Weighted cluster bounds for the Hubbard model on the stub chain at n = 1

Spin-½ electrons move on an infinite one-dimensional lattice with sites A, B and C in each cell. Each cell's bonds, with the far end's cell offset in brackets, are of two types:
  α (backbone): A–B, B–A(1), with t = 1
  β (stubs): A–C, with t = 2
Coordination numbers are 3 for A, 2 for B, and 1 for C.

  H = −Σ_bonds t T_ij + Σ_sites (U/2) q_i²,

with T_ij = Σ_σ (c†_iσ c_jσ + h.c.) and q_i = n_i − 1. Here U = 1. There is n = 1 electron per site, and e is the ground-state energy per site. How well do clusters of 2 to 8 sites, and stars, bound e from below?

Bounds are rounded outwards (lower ones down, upper ones up), and levels are rounded down unless marked “about”. Unless stated otherwise, gaps and percentages come from the printed numbers.

Single bonds. Sharing each site's terms equally among its bonds writes H as a sum of two-site operators h.
  α, 2 per cell (1 = A, 2 = B): h = −T_12 + (1/6) q_1² + 0.25 q_2². Its covalent and even ionic singlets form [[0, −2], [−2, 5/12]]. With N = 0 to 4 electrons the lowest levels are 5/12, 5/24 − (1/24)√577 ≥ −0.7926, 5/24 − (1/24)√2329 ≥ −1.8025, 5/24 − (1/24)√577 ≥ −0.7926 and 5/12.
  β, 1 per cell (1 = A, 2 = C): h = −2 T_12 + (1/6) q_1² + 0.5 q_2². Its covalent and even ionic singlets form [[0, −4], [−4, 2/3]]. The levels are 2/3, 1/3 − (1/6)√145 ≥ −1.6736, 1/3 − (1/3)√145 ≥ −3.6806, 1/3 − (1/6)√145 ≥ −1.6736 and 2/3.
The minima add, so e ≥ [2 × (−1.8025) − 3.6806]/3 ≥ −2.4286.

Stars. Give each site its own terms and half of each of its bonds. Its neighbours then enter through a single orbital 2, with hopping ½√(Σt²).
  A: Σt² = 2 × 1² + 2², so h = −√1.5 T_12 + 0.5 q_1², with lowest levels 0.5, −1, 0.25 − 0.25√97 ≥ −2.2123, −1 and 0.5 for N = 0 to 4.
  B: Σt² = 2 × 1², so h = −√0.5 T_12 + 0.5 q_1², with lowest levels 0.5, −0.5, 0.25 − 0.25√33 ≥ −1.1862, −0.5 and 0.5 for N = 0 to 4.
  C: Σt² = 2², so h = −T_12 + 0.5 q_1², with lowest levels 0.5, 0.25 − 0.25√17 ≥ −0.7808, 0.25 − 0.25√65 ≥ −1.7656, 0.25 − 0.25√17 ≥ −0.7808 and 0.5 for N = 0 to 4.
So e ≥ [−2.2123 − 1.1862 − 1.7656]/3 ≥ −1.7214.

Upper bounds come from trial states. Uncorrelated sites, filled at random so as to minimize just the on-site terms, have energy 0. A Hartree–Fock state (local spins up to 0.37, a net spin of 0.17 per site) gives e ≤ −1.42281. Matrix-product states of bond dimension 16 and 40 give e ≤ −1.43092 and −1.43093, the last with Sᶻ = 1/2 per cell. A gap is the distance from a lower bound to −1.43093, relative to the energy 1.43093 gained over the uncorrelated sites.

Anderson's clusters. Averaging a ground state over the lattice's symmetries keeps its energy and gives equivalent terms equal means. So if a cluster operator h has the same total coefficient, for each type of term, as one cell of H, then 3e = ⟨h⟩, which is at least the lowest level λ of h over all sectors of particle number and Sᶻ. Particle–hole symmetry makes a chemical potential unnecessary. A cluster's means refer to the lowest state of h, or to a mixture if there are several. The table gives the lower bound on e when each total is shared equally, and when the shares are optimized. Sites are named by position, so B1 is site B of cell 1.
row | sites | shape | bonds | largest sector | equal weights | optimized | gap | seconds
(a) | A0 B0 C0 | path | 1α 1β | 9 | −1.68717 | −1.68717 | 18% | <0.1
(b) | B0 A1 B1 C1 | star | 2α 1β | 36 | −1.45838 | −1.45838 | 1.9% | <0.1
(c) | A0 B0 C0 A1 C1 | path | 2α 2β | 100 | −1.60247 | −1.60247 | 12% | <0.1
(d) | A0 B0 A1 B1 C1 | tree | 3α 1β | 100 | −1.70042 | −1.44910 | 1.3% | 0.1
(e) | A0 B0 C0 A1 B1 C1 | tree | 3α 2β | 400 | −1.50908 | −1.44616 | 1.1% | 0.4
(f) | A0 B0 A1 B1 C1 A2 | tree | 4α 1β | 400 | −1.83341 | −1.44764 | 1.2% | 0.2
(g) | B0 A1 B1 C1 A2 B2 C2 | tree | 4α 2β | 1225 | −1.44689 | −1.43532 | 0.31% | 0.4
(h) | A0 B0 C0 A1 B1 C1 A2 C2 | tree | 4α 3β | 4900 | −1.52159 | −1.44479 | 0.97% | 9
With equal weights (c), (d), (e), (f) and (h) each lose to some smaller cluster. Optimized, (e) with 6 sites beats every equal-weight row.

Number the sites as listed, from 1. Row (d) has bonds α 12 23 34, β 35. Its optimized weights round to
  h = −0.07 T_12 − 1.03 T_23 − 0.9 T_34 − 2 T_35 − 0.03 q_1² + 0.53 q_3² + 0.49 q_2² + 0.01 q_4² + 0.5 q_5².
With 0, 1, 2, … electrons the lowest levels are about 1.50, −1.41, −3.95, −4.317, −4.347, −4.347, −4.347, −4.317, −3.95, −1.41, 1.50. The proved minimum gives e ≥ −4.34737/3 ≥ −1.44913. A separate certificate, not shown, has less rounded coefficients, and its own minimum over all particle numbers gives −1.44910.

Row (e) has bonds α 12 24 45, β 13 46. Its optimized weights round to
  h = −0.117 T_12 − 1.02 T_24 − 0.863 T_45 − 0.05 T_13 − 1.95 T_46 − 0.009 q_1² + 0.509 q_4² + 0.526 q_2² − 0.026 q_5² − 0.001 q_3² + 0.501 q_6².
The levels are about 1.50, −1.34, −3.83, −4.23, −4.321, −4.338, −4.338, −4.338, −4.321, −4.23, −3.83, −1.34, 1.50. The proved minimum gives e ≥ −4.33850/3 ≥ −1.44617. A separate certificate with less rounded coefficients gives −1.44616.

Row (g) has bonds α 12 23 35 56, β 24 57. In its certificate, h is the sum over rows of the coefficient times the average of the operators.
operators | equal share | mean at equal shares (uncertified) | optimized coefficient, rounded
T_ij on α bonds, total −2:
  T_12, T_56 | 1/2 | 0.79 | −0.84
  T_23, T_35 | 1/2 | 0.74 | −1.16
q_i² on B, total 0.5:
  q_1², q_6² | 2/3 | 0.14 | −0.02
  q_3² | 1/3 | 0.22 | 0.52
The terms that leave no choice add −2(T_24 + T_57)/2 + 0.5(q_2² + q_5²)/2 + 0.5(q_4² + q_7²)/2.
The levels are about 1.50, −0.16, −1.71, −2.94, −4.07, −4.302, −4.305, −4.306, −4.305, −4.302, −4.07, −2.94, −1.71, −0.16, 1.50. The proved minimum gives e ≥ −4.30625/3 ≥ −1.43542. A separate certificate with less rounded coefficients gives −1.43532. Equal weights let ⟨q_3²⟩ exceed ⟨q_1²⟩ by 0.08, and the optimum brings both to about 0.21.

Reweighting (g) gains 0.01157, or 72% of its gap at equal weights. By the unrounded bounds of separate runs, reweighting only q_i² gives 39% of that gain and only T_ij gives 3%.

The gap 0.00439 of (g) splits among the terms of H by the difference of their uncertified means:
term | coefficient per site | mean in the bound | in the best trial state | part of the gap
T_ij on α bonds | −2/3 | 0.74088 | 0.71992 | 0.0140
T_ij on β bonds | −2/3 | 1.68132 | 1.69565 | −0.0096
q_i² on A | 1/6 | 0.45815 | 0.45759 | −0.0001
q_i² on B | 1/6 | 0.20840 | 0.20828 | −0.00002
q_i² on C | 1/6 | 0.41037 | 0.41078 | 0.0001

Result: −1.43532 ≤ e ≤ −1.43093, a gap of 0.31%. The lower bound comes from the separate certificate for row (g).